Rydberg blockade on a 10-site fragment of the face-centred cubic lattice, at detuning Δ = 1

Among 10 atoms, the blockaded pairs are 1–4, 1–5, 2–4, 2–7, 2–9, 3–5, 3–8, 3–10, 4–7, 4–9, 5–8, 5–10, 6–7, 6–8, 7–9, 8–10. No such pair may be doubly excited. In units of half the Rabi frequency, H = −Σ σˣᵢ − Δk on the allowed configurations, where k counts excited atoms and Δ = 1. Bound the lowest energy E₀.

Bounds, including those on Hψ/ψ, ⟨k⟩ and the cliques' levels, are rounded outwards (lower ones down, upper ones up). Widths come from the printed bounds.

Keeping the blockade only inside the cliques {1}, {2,4,7,9}, {3,5,8,10}, {6} enlarges the space, which can only lower the energy. Each clique is then a superatom whose drive grows as √size, with lowest level −(1 + √(1 + 4×4))/2 > −2.562 and −(1 + √(1 + 4×1))/2 > −1.619, so E₀ ≥ −2×2.562 − 2×1.619 = −8.362.

Off-diagonal elements are ≤ 0, so E₀ ≥ min Hψ/ψ for any ψ > 0 (Barta). The N(k) configurations with k excitations leave at most F(k) atoms free to be excited. Take ψ = 0.86ᵏ. Then Hψ/ψ (last column) is lowest for an excited set that leaves the most free:
k | N | such a set | its free atoms | F | −k/0.86 − k − 0.86F ≥
0 | 1 | {} | {1…10} | 10 | −8.6
1 | 10 | {1} | {2,3,6…10} | 7 | −8.19
2 | 29 | {1,2} | {3,6,8,10} | 4 | −7.77
3 | 22 | {1,2,6} | {3,10} | 2 | −8.21
4 | 4 | {1,2,3,6} | {} | 0 | −8.66
So this ψ gives E₀ ≥ −8.66. From above, ψ = 0.9ᵏ weights the rows by N×0.81ᵏ ≈ 1, 8.10, 19.0, 11.7, 1.72. The unrounded weights give ⟨k⟩ ≥ 2.121, so E₀ ≤ −(1 + 2/0.9)⟨k⟩ ≤ −6.83.

Now let ψ be any function of k. Barta gives E₀ ≥ −8.14 if every ratio r(k) = ψ(k+1)/ψ(k) has F(k)r(k) ≤ 8.14 − k − k/r(k−1). Rounding each down:
  r(0) = 8.14/10 → 0.814
  r(1) = (8.14 − 1 − 1/0.814)/7 → 0.844
  r(2) = (8.14 − 2 − 2/0.844)/4 → 0.942
  r(3) = (8.14 − 3 − 3/0.942)/2 → 0.977
and finally 8.14 − 4 − 4/0.977 ≈ 0.046 ≥ 0. This is a tridiagonal eigenproblem with squared off-diagonals (k+1)F(k) = 10, 14, 12, 8. Rayleigh's upper bound replaces F(k) by its mean (k+1)N(k+1)/N(k), giving 10, 2²×29/10 ≈ 11.6, 3²×22/29 ≈ 6.83, 4²×4/22 ≈ 2.91.

Or each excited atom brings its own factor:
atoms | neighbours | factor | true occupation ≈
1, 6 | 1: {4,5} | 1.29 | 0.64
2, 3, 9, 10 | 2: {4,7,9} | 0.85 | 0.30
4, 5, 7, 8 | 4: {1,2,7,9} | 0.48 | 0.02
Of the 66 configurations, none is worse than the first of these three:
  {4,5,6} excited, none free: −3 − 2/0.48 − 1/1.29 ≥ −7.942
  {1,2,3,6} excited, none free: −4 − 2/1.29 − 2/0.85 ≥ −7.904
  none excited, all free: −2×1.29 − 4×0.85 − 4×0.48 ≥ −7.900
So E₀ ≥ −7.942, against −8.66 with one factor.

Barta's and Rayleigh's bounds, each optimized separately, with parameters counted after symmetry and widths relative to the 3.4098 that driving provably gains below −4:
  ψ(k), from the two tridiagonal eigenvalues (4 parameters): [−8.1304, −6.9226], 35%
  a factor per excited atom (3 parameters): [−7.9084, −7.4023], 15%
  × a function of k (6 parameters): [−7.5396, −7.4064], 3.9%
  × a factor per free atom (8 parameters): [−7.4253, −7.4096], 0.46%
  × second-neighbour pair factors (9 parameters): [−7.4239, −7.4096], 0.42%
  eigenvector (all 66 configurations): [−7.4099, −7.4098]

Elsewhere ψ(k) gives [−2.16, −2.06] at Δ = −4, [−5.93, −5.13] at Δ = 0, [−10.98, −9.60] at Δ = 2 and [−80.40, −80.14] at Δ = 20. For large Δ the ends approach −4Δ − 8/Δ and −4Δ − 2.91/Δ.